A biaxial molecular magnet of spin 33/2 in a tilted field: bounds from sums of squares

A giant spin has the anisotropy D S_z² + E′(S_x² − S_y²), with D = 1 and E′ = 0.3, so that y is its easy axis and z its hard one. The Zeeman field is (80, 0, 15). On the 34 states of S = 33/2, with [S_x, S_y] = iS_z,
H = 0.3 S_x² − 0.3 S_y² + S_z² − 80 S_x − 15 S_z.
Bound the lowest eigenvalue E.

Bounds are rounded outwards (lower ones down, upper ones up). Gaps and percentages come from the printed numbers, unless stated otherwise.

A coherent state along the unit vector n has ⟨S_x²⟩ = 264 n_x² + 8.25, so ⟨H⟩ = 79.2 n_x² − 79.2 n_y² + 264 n_z² − 1320 n_x − 247.5 n_z + 8.25. At n = (√0.978975, 0, 0.145), E ≤ −1250.60. At the unrounded minimum the curvatures of ⟨H⟩/S are 61.66 and 102.8, so harmonic fluctuations would lower its −1250.602 by (√102.8 − √61.66)²/4, to −1251.909 (uncertified). With m the projection on the unrounded best n, the states m = 31/2 and 29/2 lie 82.2 and 164 above m = 33/2, and |⟨33/2|H|29/2⟩| ≈ 14.8. Mixing m ≥ 29/2 gives E ≤ −1251.917, m ≥ 25/2 gives E ≤ −1251.945 and m ≥ 17/2 gives E ≤ −1251.946.

Berezin–Lieb. H is an integral over coherent-state projectors, which resolve the identity, of a function found by S_x → 17.5 n_x and S_x² → 17.5·18 n_x² − 8.75. So E is at least that function's minimum on the sphere. The function is 94.5 n_x² − 94.5 n_y² + 315 n_z² − 1400 n_x − 262.5 n_z − 8.75. Adding 611.1 (n² − 1) and completing squares, E ≥ −8.75 − 611.1 − 700²/705.6 − 131.25²/926.1 ≥ −1332.90.

Real squares. Adding 2.08 times the Casimir S_x² + S_y² + S_z² = 288.75 gives H + 600.6 = 2.38 S_x² + 1.78 S_y² + 3.08 S_z² − 80 S_x − 15 S_z. Completing each square, E ≥ −600.6 − 40²/2.38 − 7.5²/3.08 ≥ −1291.14. Equality would need the sharp values S_x ≈ 16.8, S_y = 0 and S_z ≈ 2.44, against ΔS_y ΔS_z ≥ |⟨S_x⟩|/2 ≈ 8.4.

Complex squares are positive too, and bring in the commutators:
A = 2.381 S_x + 0.264 iS_y − 38.8385, A†A = 5.669161 S_x² + 0.069696 S_y² − 184.948937 S_x − 0.628584 S_z + 1508.42908225,
B = 3.081 S_z − 2.323 iS_y − 7.368, B†B = 5.396329 S_y² + 9.492561 S_z² − 7.157163 S_x − 45.401616 S_z + 54.287424.
With 2.081 times the Casimir,
H + 600.88875 = 2.381 S_x² + 1.781 S_y² + 3.081 S_z² − 80 S_x − 15 S_z = A†A/2.381 + B†B/3.081 + r S_y² − 38.8385²/2.381 − 7.368²/3.081,
where r = 1.781 − 0.264²/2.381 − 2.323²/3.081 ≈ 0.00024 > 0. So E ≥ −600.88875 − 38.8385²/2.381 − 7.368²/3.081 ≥ −1252.037.

Diagonalization gives E ≤ −1251.94646, which is about 1.34 below the best coherent state's −1250.602. Gaps are shares of that 1.34. The ground state's unrounded moments give ⟨A†A/2.381⟩ ≈ 0.080, ⟨B†B/3.081⟩ ≈ 0.0071 and ⟨r S_y²⟩ ≈ 0.0026. The harmonic estimate is too high by 2.8%. The best sums of squares of polynomials of degree d in the spin give these bounds, beside the (uncertified) moments of their dual solutions. Each row has its own certificate, which isn't printed, so d = 1 can beat the rounded squares above.
d | operators | E ≥ | gap | ⟨S_x²⟩ | ⟨S_y²⟩ | ⟨S_z²⟩ | ⟨S_x⟩ | ⟨S_z⟩ | time
1 | 4 | −1252.03370 | 6.5% | 266.07 | 10.81 | 11.87 | 16.31 | 2.39 | 30 ms
2 | 9 | −1251.94647 | 0.00075% | 266.15 | 10.63 | 11.97 | 16.31 | 2.39 | 60 ms
exact | – | −1251.94647 | – | 266.15 | 10.63 | 11.97 | 16.31 | 2.39 | –

For other spins, with the linear terms multiplied by S/16.5, the energy, that scale and each method's gap are below. The row S = 33/2 uses the figures above, and the others unrounded ones.
S | E ≤ | scale | Berezin–Lieb | real squares | d = 1 | d = 2
4 | −72.75 | 0.292 | 6743% | 3127% | 29% | ≤0.01%
8 | −293.20 | 0.628 | 6252% | 2981% | 14% | ≤0.01%
33/2 | −1251.94 | 1.34 | 6041% | 2925% | 6.5% | 0.00075%
33 | −5016.44 | 2.74 | 5916% | 2885% | 3.2% | ≤0.01%
66 | −20082.99 | 5.52 | 5866% | 2871% | 1.6% | ≤0.01%